Two strictly correlated electrons in a nanocrystal of 16 cubes

In continuous space, the density ρ is constant on unit cubes, listed with their lowest corners: A (0,1,0) 0.15, B (1,1,0) 0.2, C (1,0,1) 0.2, D (3,0,1) 0.15, E (0,1,1) 0.15, F (1,1,1) 0.15, G (2,1,1) 0.1, H (3,1,1) 0.1, J (1,2,1) 0.05, K (2,2,1) 0.05, L (1,1,2) 0.05, M (2,1,2) 0.05, P (1,2,2) 0.1, Q (2,2,2) 0.15, R (1,3,2) 0.2, Y (2,1,3) 0.15. Pairs at distance d repel with w = 1/d. V is the least mean repulsion of any plan, a joint distribution of the 2 positions with density ρ.

Bounds on V are rounded outwards (lower ones down, upper ones up). Gaps come from the printed numbers.

With ∫rρ = (3.7, 3.4, 3.5) and ∫r²ρ = 23.60, the mean d² of a pair is at most 2(23.60 − 37.5/2) = 9.70, which would need a fixed centre of mass. As w is falling and convex in d², V ≥ 0.321.

A plan on cell centres becomes a continuous one, with the same distances, when all particles slide together across their cells. This one gives V ≤ 0.385:
probability | cells | d² | repulsion, rounded
0.05 | AM | 8 | 0.354
0.1 | AQ | 9 | 0.333
0.05 | BL | 4 | 0.500
0.15 | BY | 10 | 0.316
0.05 | CK | 5 | 0.447
0.05 | CP | 5 | 0.447
0.05 | CQ | 6 | 0.408
0.05 | CR | 10 | 0.316
0.05 | DF | 5 | 0.447
0.05 | DJ | 8 | 0.354
0.05 | DP | 9 | 0.333
0.05 | EG | 4 | 0.500
0.1 | EH | 9 | 0.333
0.1 | FR | 5 | 0.447
0.05 | GR | 6 | 0.408

For a lower bound, take any plan and round each coordinate up or down at random, independently and without bias, to a mesh of spacing h. That adds a variance of h²/6 on average, so if w″ ≤ κ the repulsion rises by at most κh²/6 for each pair and axis, or κh²/2 in all. Lowering 1/d to (3c² − d²)/(2c³) for d < c makes κ = 2/c³. Whatever the plan, each cell's weight goes equally to its corners, giving node occupations m. So for any potential u on the nodes, the rounded plan costs at least the mesh bound, Σmu + min(repulsion − Σu), minimized over all their configurations. For h = 1 and c = 3, with an optimal u rounded:
y = 1, z = 0, x = 0, 1, 2: m = 0.01875, 0.04375, 0.025; u = 0.026, 0.061, 0.076
y = 2, z = 0, x = 0, 1, 2: m = 0.01875, 0.04375, 0.025; u = 0.034, 0.076, 0.091
y = 0, z = 1, x = 1, 2, 3, 4: m = 0.025, 0.025, 0.01875, 0.01875; u = 0.061, 0.076, 0.042, 0
y = 1, z = 1, x = 0, 1, 2, 3, 4: m = 0.0375, 0.10625, 0.08125, 0.04375, 0.03125; u = 0.06, 0.132, 0.151, 0.106, 0.034
y = 2, z = 1, x = 0, 1, 2, 3, 4: m = 0.0375, 0.0875, 0.06875, 0.03125, 0.0125; u = 0.069, 0.142, 0.174, 0.121, 0.033
y = 3, z = 1, x = 1, 2, 3: m = 0.00625, 0.0125, 0.00625; u = 0.096, 0.111, 0.065
y = 0, z = 2, x = 1, 2, 3, 4: m = 0.025, 0.025, 0.01875, 0.01875; u = 0.076, 0.091, 0.052, 0.01
y = 1, z = 2, x = 0, 1, 2, 3, 4: m = 0.01875, 0.06875, 0.06875, 0.05, 0.03125; u = 0.066, 0.153, 0.174, 0.118, 0.044
y = 2, z = 2, x = 0, 1, 2, 3, 4: m = 0.01875, 0.0625, 0.0875, 0.05625, 0.0125; u = 0.081, 0.152, 0.192, 0.126, 0.048
y = 3, z = 2, x = 1, 2, 3: m = 0.04375, 0.06875, 0.025; u = 0.111, 0.125, 0.084
y = 4, z = 2, x = 1, 2: m = 0.025, 0.025; u = 0.027, 0.044
y = 1, z = 3, x = 1, 2, 3: m = 0.00625, 0.03125, 0.025; u = 0.096, 0.11, 0.076
y = 2, z = 3, x = 1, 2, 3: m = 0.01875, 0.0625, 0.04375; u = 0.11, 0.125, 0.086
y = 3, z = 3, x = 1, 2, 3: m = 0.0375, 0.05625, 0.01875; u = 0.068, 0.086, 0.042
y = 4, z = 3, x = 1, 2: m = 0.025, 0.025; u = 0.002, 0.012
y = 1, z = 4, x = 2, 3: m = 0.01875, 0.01875; u = 0.027, 0.01
y = 2, z = 4, x = 2, 3: m = 0.01875, 0.01875; u = 0.044, 0.02
Rounded down, Σmu is 0.2024 and the minimum is 0.1142, with particles at (3, 2, 1) and (0, 2, 2).

Finer meshes, with upper bounds from sliding plans across cells of side h (the best of which stands for V in gap/V), give
h | nodes | c | mesh bound | κh²/2, rounded up | V ≥ | V ≤ | gap/V | time
1 | 57 | 3 | 0.316 | 0.038 | 0.278 | 0.385 | 31% | 0.03 s
1/2 | 263 | 2.8 | 0.3359 | 0.0114 | 0.3245 | 0.3542 | 8.5% | 0.1 s
1/3 | 715 | 2.8 | 0.3392 | 0.0051 | 0.3341 | 0.3497 | 4.5% | 0.7 s

Averages over the finest plan (uncertified):
one electron in | its partner's position | distance
A, around (0.5, 1.5, 0.5) | (2.5, 1.8, 2.3) | 2.9
B, around (1.5, 1.5, 0.5) | (2.1, 1.9, 3.1) | 2.9
C, around (1.5, 0.5, 1.5) | (1.9, 3.1, 2.2) | 2.9
D, around (3.5, 0.5, 1.5) | (1.3, 2.1, 1.8) | 2.9
E, around (0.5, 1.5, 1.5) | (3.2, 1.5, 1.6) | 2.9
F, around (1.5, 1.5, 1.5) | (2.7, 2.1, 2.5) | 2.8
G, around (2.5, 1.5, 1.5) | (0.6, 2.2, 1.8) | 2.7
H, around (3.5, 1.5, 1.5) | (0.7, 1.5, 1.6) | 2.9
J, around (1.5, 2.5, 1.5) | (2.9, 0.3, 1.8) | 2.8
K, around (2.5, 2.5, 1.5) | (1.0, 0.7, 1.8) | 2.6
L, around (1.5, 1.5, 2.5) | (2.1, 1.7, 0.6) | 2.7
M, around (2.5, 1.5, 2.5) | (0.6, 1.7, 0.4) | 2.9
P, around (1.5, 2.5, 2.5) | (2.4, 0.7, 0.9) | 2.9
Q, around (2.5, 2.5, 2.5) | (0.9, 1.0, 0.9) | 2.9
R, around (1.5, 3.5, 2.5) | (1.8, 0.9, 1.5) | 2.9
Y, around (2.5, 1.5, 3.5) | (1.5, 1.7, 0.8) | 3.0